Rydberg blockade on a 12-site patch of the kagome lattice, at detuning Δ = 2

12 atoms sit on a triangular grid of spacing 1 (dots are empty):
   .   1   .
 2   3   4   5
   6   .   7
 8   9  10  11
   .  12   .
A radius of 1.3 blockades 18 pairs: 1–3, 1–4, 2–3, 2–6, 3–4, 3–6, 4–5, 4–7, 5–7, 6–8, 6–9, 7–10, 7–11, 8–9, 9–10, 9–12, 10–11, 10–12. No such pair may be doubly excited. In units of half the Rabi frequency, H = −Σ σˣᵢ − Δk on the allowed configurations, where k counts excited atoms and Δ = 2. Bound the lowest energy E₀.

Bounds, including those on Hψ/ψ, ⟨k⟩ and the cliques' levels, are rounded outwards (lower ones down, upper ones up). Widths come from the printed bounds.

Keeping the blockade only inside the cliques {1,3,4}, {2}, {5}, {6,8,9}, {7,10,11}, {12} enlarges the space, which can only lower the energy. Each clique is then a superatom whose drive grows as √size, with lowest level −(2 + √(4 + 4×3))/2 = −3 and −(2 + √(4 + 4×1))/2 > −2.415, so E₀ ≥ −3×3 − 3×2.415 = −16.245.

Off-diagonal elements are ≤ 0, so E₀ ≥ min Hψ/ψ for any ψ > 0 (Barta). The N(k) configurations with k excitations leave at most F(k) atoms free to be excited. Take ψ = 1.36ᵏ. Then Hψ/ψ (last column) is lowest for an excited set that leaves the most free:
k | N | such a set | its free atoms | F | −k/1.36 − 2k − 1.36F ≥
0 | 1 | {} | {1…12} | 12 | −16.32
1 | 12 | {1} | {2,5…12} | 9 | −14.98
2 | 48 | {1,2} | {5,7…12} | 7 | −15
3 | 76 | {1,2,5} | {8…12} | 5 | −15.01
4 | 48 | {1,2,5,8} | {10,11,12} | 3 | −15.03
5 | 12 | {1,2,5,8,11} | {12} | 1 | −15.04
6 | 1 | {1,2,5,8,11,12} | {} | 0 | −16.42
So this ψ gives E₀ ≥ −16.42. From above, ψ = 3.5ᵏ weights the rows by N×12.25ᵏ, mostly k = 3 (1.76%), k = 4 (13.65%), k = 5 (41.81%) and k = 6 (42.68%). The unrounded weights give ⟨k⟩ ≥ 5.252, so E₀ ≤ −(2 + 2/3.5)⟨k⟩ ≤ −13.50.

Now let ψ be any function of k. Barta gives E₀ ≥ −15.25 if every ratio r(k) = ψ(k+1)/ψ(k) has F(k)r(k) ≤ 15.25 − 2k − k/r(k−1). Rounding each down:
  r(0) = 15.25/12 → 1.27
  r(1) = (15.25 − 2 − 1/1.27)/9 → 1.384
  r(2) = (15.25 − 4 − 2/1.384)/7 → 1.4
  r(3) = (15.25 − 6 − 3/1.4)/5 → 1.421
  r(4) = (15.25 − 8 − 4/1.421)/3 → 1.478
  r(5) = (15.25 − 10 − 5/1.478)/1 → 1.867
and finally 15.25 − 12 − 6/1.867 ≈ 0.036 ≥ 0. This is a tridiagonal eigenproblem with squared off-diagonals (k+1)F(k) = 12, 18, 21, 20, 15, 6. Rayleigh's upper bound replaces F(k) by its mean (k+1)N(k+1)/N(k), giving 12, 2²×48/12 ≈ 16.0, 3²×76/48 ≈ 14.3, 4²×48/76 ≈ 10.1, 5²×12/48 ≈ 6.25, 6²×1/12 ≈ 3.00.

Or each excited atom brings its own factor:
atoms | neighbours | factor | true occupation ≈
1, 2, 5, 8, 11, 12 | 1: {3,4} | 2.13 | 0.84
3, 4, 6, 7, 9, 10 | 3: {1,2,4,6} | 0.34 | 0.003
Of the 198 configurations, none is worse than the first of these three:
  {3,7,9} excited, none free: −6 − 3/0.34 ≥ −14.824
  {1,2,7,9} excited, none free: −8 − 2/2.13 − 2/0.34 ≥ −14.822
  none excited, all free: −6×2.13 − 6×0.34 ≥ −14.820
So E₀ ≥ −14.824, against −16.42 with one factor.

Barta's and Rayleigh's bounds, each optimized separately, with parameters counted after symmetry and widths relative to the 2.5358 that driving provably gains below −12:
  ψ(k), from the two tridiagonal eigenvalues (6 parameters): [−15.2417, −13.5604], 66%
  a factor per excited atom (2 parameters): [−14.8178, −14.5334], 11%
  × a function of k (7 parameters): [−14.5943, −14.5343], 2.4%
  × a factor per free atom (8 parameters): [−14.5432, −14.5357], 0.30%
  × pair factors at distance 2 in the blockade graph (10 parameters): [−14.53639, −14.53580], 0.023%
  eigenvector (all 198 configurations): [−14.53581, −14.53580]

Elsewhere ψ(k) gives [−2.61, −2.49] at Δ = −4, [−7.80, −6.50] at Δ = 0 and [−120.31, −120.15] at Δ = 20. For large Δ the ends approach −6Δ − 6/Δ and −6Δ − 3.00/Δ.